The quadrupole moment Θ_xx of ClO₂⁺ from density matrices under an energy cap

ClO₂⁺ lies in the yz plane, with z pointing from Cl along the bisector of its two equal bonds. It has Cl–O = 1.45 Å and ∠OClO = 121°. Ĥ is the Coulomb Hamiltonian of 10 electrons (22 more are frozen) in 8 orbitals: 4b₂² 2b₁² 5b₂² 8a₁² 1a₂² of Hartree–Fock (RHF) in cc-pVDZ, and the 3 virtual combinations closest to the STO-3G space. Its rounded integrals define a finite-basis problem, not the continuum one. Energies are in mEh, with totals counted from E(RHF) = −608.546 Eh. The Fock levels are 4b₂ −1070 (79% on O), 2b₁ −1056 (63% on Cl), 5b₂ −882 (100% on O), 8a₁ −865 (82% on O), 1a₂ −821 (100% on O), 3b₁ −341 (63% on O), 9a₁ −28 (56% on O) and 6b₂ 84 (55% on Cl). Percentages are uncertified weights of orbitals on sets of like atoms and, below, of vectors in excitations i → a of the RHF determinant (only the largest are listed).

ψ is the lowest of 318 ¹A₁ states (in C₂v), and A is the quadrupole moment Θ_xx, ½Σq(3x² − r²) over all charges q, about the centre of nuclear charge (in ea₀²). Operators are projected on these states. Enclose ⟨A⟩ in ψ by semidefinite programs over the 319 elements of the one- and two-electron density matrices, given the electron number N, the spin S and an upper bound U on the energy. Bounds are rounded outwards. Widths are taken from the printed bounds; other table entries, intermediate steps and diagnostics use unrounded values.

The one-electron matrix of A has the rounded eigenvalues −1.2, 1.19, 1.73, 1.98, 2.48, 2.96, 3.38, 4.17, and the nuclei and frozen electrons add −22.44. Filling the unrounded ones from either end with 5 pairs gives A₋ = −10.1 ≤ A ≤ A₊ = 7.5. Shell by shell, RHF gives −22.440 (nuclei and frozen electrons) + 2×3.388 (4b₂) − 2×0.081 (2b₁) + 2×3.458 (5b₂) + 2×2.948 (8a₁) + 2×1.975 (1a₂) ≈ 0.94. Every state has ⟨O†O⟩ ≥ 0 for O ~ aa (D), a†a† (Q) and a†a (G), and ⟨O†O + OO†⟩ ≥ 0 for aaa (T1) and a†aa (T2). For O ~ a†a that keep its spin and spatial symmetry, the eigenstate ψ also obeys 5 Brillouin equations ⟨[Ĥ, O]⟩ = 0 (B) and, being the lowest, stability, ⟨[O†, [Ĥ, O]]⟩ ≥ 0 (St). So ⟨A⟩ lies between the extremes of A over all density matrices that pass these tests and have ⟨Ĥ⟩ ≤ U; no gap is needed. With U = −146.79, from full CI, verified dual solutions give these intervals, whose widths are in units of 0.517, the distance from RHF's 0.935 to the uncertified true 0.418:
conditions | largest block | seconds | energy ≥ | ⟨A⟩ | width
D and occupations ≤ 2 | 13 | 0.32 | −7257 | [−10.1, A₊] | 34
DQ | 13 | 0.40 | −1204 | [−6.9, 3.7] | 21
DQG | 18 | 0.92 | −163 | [−0.4, 1.2] | 3.1
DQG + B | 18 | 0.89 | −163 | [0.00, 0.72] | 1.4
DQG + T1 + T2 | 132 | 25 | −148.0 | [0.20, 0.63] | 0.83
DQG + T1 + T2 + B | 132 | 24 | −148.0 | [0.32, 0.51] | 0.37

B removes 55% of the DQG width. It cannot raise the energy bound, since the relaxed set is closed under orbital rotations. T1 and T2 take the distance from that bound to U from 16.21 to 1.21, for which a square-root law predicts a width of 1.6×√(1.21/16.21) ≈ 0.44; it is 0.43. Keeping occupations between 0 and 2, DQG + B gives [−0.04, 0.75] without D, [−0.5, 1.1] without Q and [−6.0, 2.7] without G.

On states of this N and S, with the squares O†O sorted by O's spin, the DQG certificates read, with rounded multipliers, A + 0.4 ⪰ 0.0226(U − Ĥ) + squares, whose mean in ψ includes 66% from singlet G, 17% from singlet Q and 8.1% from triplet G; and 1.2 − A ⪰ 0.0255(U − Ĥ) + squares, whose mean in ψ includes 61% from singlet G, 13% from triplet G and 12% from singlet Q. DQG's extreme one-electron density matrices (uncertified) differ most in:
element | of A | at the minimum | in ψ | at the maximum
2b₁–3b₁ | 1.69 | −0.271 | −0.108 | 0.079
3b₁ | 1.36 | 0.316 | 0.199 | 0.178
4b₂–6b₂ | 1.23 | −0.063 | 0.011 | 0.047
1a₂ | 1.98 | 1.772 | 1.832 | 1.870
The minimum has |⟨[Ĥ, O]⟩| = 210 for the rotation of 4b₂ into 6b₂, and a violated doublet T2 condition, led by a†(9a₁) a(6b₂) a(8a₁). The maximum has |⟨[Ĥ, O]⟩| = 250 for the rotation of 2b₁ into 3b₁, and a violated doublet T2 condition, led by a†(9a₁) a(6b₂) a(3b₁).

Looser caps give these intervals, beside the extremes over genuine states under the same cap:
cap U | all ¹A₁ states (uncertified) | DQG | DQG + B | DQG + B + St
none | – | [−10.1, A₊] | [−9.3, 5.9] | [−6.6, 5.0]
0 (RHF) | [−1.7, 2.9] | [−2.0, 3.1] | [−1.4, 1.7] | [−1.4, 1.7]
−131.6 (CISD) | [−0.3, 1.2] | [−0.7, 1.5] | [−0.2, 0.9] | [−0.2, 0.9]
−146.79 (full CI) | [0.402, 0.434] | [−0.4, 1.2] | [0.00, 0.72] | [0.00, 0.72]

Under the RHF and CISD caps, DQG + B gives a narrower interval than perfect knowledge of which density matrices belong to states would. With no cap, B and St leave 66% of DQG's interval, and B alone 86%. The RHF value, 0.935, is first excluded by DQG + B, and DQG + T1 + T2 + B proves that correlation in this space lowers ⟨A⟩ by 0.42 to 0.62 ea₀². ⟨A⟩ is positive, as DQG + T1 + T2 is the first to prove.